Exact dimer ground states of a spin-(½, ½, 1, 1, 1) chain with two dimers and a lone spin per cell

Each cell n ∈ ℤ has spins aₙ, bₙ, cₙ, dₙ and fₙ of lengths ½, ½, 1, 1 and 1 (ħ = 1), in that order. With Tₙ = aₙ + bₙ and Uₙ = cₙ + dₙ,

H = D + λV, D = Σₙ [0.5 Tₙ² + 0.5 Uₙ²], V = Σₙ [fₙ·Tₙ₊₁ + 2 cₙ·Tₙ − aₙ·Uₙ − bₙ₊₁·Uₙ].

Singlets on these dimers have energy 0. Bracket the range −λ₋ ≤ λ ≤ λ₊ in which no state is lower.

Bounds are rounded outwards (lower ones down, upper ones up), but values after ≈ are rounded to the nearest. Percentages come from the printed bounds.

If C is a spin, or a sum of spins, outside a dimer of total spin T, and has length at most ℓ, then −r T²/2 ≤ C·T ≤ ℓ T²/2, with r = 1 for ℓ = ½ and ℓ + 1 otherwise, the triplet being the worst case. H ≥ 0 as long as each dimer's term in D pays for its terms in λV.

For λ > 0, the terms of V, grouped by dimer, obey (fₙ₋₁ + cₙ)·Tₙ + cₙ·Tₙ ≥ −(3 + 2) Tₙ²/2 and −(aₙ + bₙ₊₁)·Uₙ ≥ −Uₙ²/2, so λ₊ ≥ 1/5.

Any state with ⟨λV⟩ < 0 wins once |λ| > ⟨D⟩/|⟨V⟩|. Trial states that gained little or nothing are left out. As a product state that repeats every cell, couple b₁ + d₁ (spin 3/2) with c₁ to total spin ½, pointing down, so that ⟨b₁·c₁⟩ = −5/6, ⟨c₁·d₁⟩ = −5/3, ⟨bᶻ₁⟩ = −5/18, ⟨dᶻ₁⟩ = −5/9 and ⟨cᶻ₁⟩ = 1/3; couple f₁ with a₂ to total spin ½, pointing up, so that ⟨f₁·a₂⟩ = −1, ⟨fᶻ₁⟩ = 2/3 and ⟨aᶻ₂⟩ = −1/6. Per cell this has ⟨D⟩ = 61/54 and ⟨V⟩ = −248/81, so λ₊ ≤ 183/496 ≈ 0.3690. The best state of a finite run, with singlets and unpolarized lone spins elsewhere, gives λ₊ ≤ 0.3153 on f₁…d₂ (total spin 0) and 0.3141 on f₁…b₃ (1). Matrix-product states of bond dimension χ give λ₊ ≤ 1.2134/3.8691 ≤ 0.3137 (χ = 16). Sharing each term among its copies in a cluster, equally or optimally, gives these lower bounds on λ₊:

best cluster tried of each length | equal shares | optimized | short of 0.3137 by | time
c₁…d₂ | 0.279 | 0.3078 | 1.9% | 0.09 s
f₁…b₃ | 0.240 | 0.3129 | 0.26% | 0.1 s
f₁…c₃ | 0.215 | 0.3129 | 0.26% | 1 s

So 0.3129 ≤ λ₊ ≤ 0.3137. The lower bound comes from the row f₁…b₃, and the upper from the state with χ = 16, by separate certificates that are not printed.

For λ < 0, the terms of −V, grouped by dimer, obey −(fₙ₋₁ + cₙ)·Tₙ − cₙ·Tₙ ≥ −(2 + 1) Tₙ²/2 and (aₙ + bₙ₊₁)·Uₙ ≥ −2 Uₙ²/2, so λ₋ ≥ 1/3. H is also the sum of the translates of

0.3 T₁² + 0.2 T₂² + 0.5 U₁² + λ[f₁·T₂ + 2 c₁·T₁ − a₁·U₁ − b₂·U₁],

which on a₁…b₂ first turns negative at |λ| = 0.4213 for total spin 0, 0.3951 for 1, 0.3989 for 2 and 0.4262 for 3 (and no sooner for any other), so λ₋ ≥ 0.395.

As a product state that repeats every two cells, couple a₁ + c₁ (spin 3/2) with d₁ to total spin ½, pointing up, so that ⟨a₁·d₁⟩ = −5/6, ⟨c₁·d₁⟩ = −5/3, ⟨aᶻ₁⟩ = 5/18, ⟨cᶻ₁⟩ = 5/9 and ⟨dᶻ₁⟩ = −1/3; likewise a₂ + c₂ with d₂, pointing down; point b₁, f₂ up and f₁, b₂ down. Per cell this has ⟨D⟩ = 11/9 and ⟨V⟩ = 25/9, so λ₋ ≤ 11/25 ≈ 0.4400. Finite runs give λ₋ ≤ 0.4329 on f₁…d₂ (total spin 2) and 0.4280 on f₁…b₃ (3). Matrix-product states give λ₋ ≤ 1.3047/3.0991 ≤ 0.421 (χ = 4), 1.2427/2.9907 ≤ 0.4156 (χ = 8) and 1.1965/2.8861 ≤ 0.4146 (χ = 16). Clusters give these lower bounds on λ₋:

best cluster tried of each length | equal shares | optimized | short of 0.4146 by | time
a₁…b₂ | 0.371 | 0.395 | 4.7% | 0.05 s
f₁…b₃ | 0.306 | 0.4110 | 0.87% | 0.1 s
f₁…c₃ | 0.333 | 0.4110 | 0.87% | 1 s

So 0.411 ≤ λ₋ ≤ 0.4146. The lower bound comes from the row f₁…b₃, and the upper from the state with χ = 16, by separate certificates that are not printed.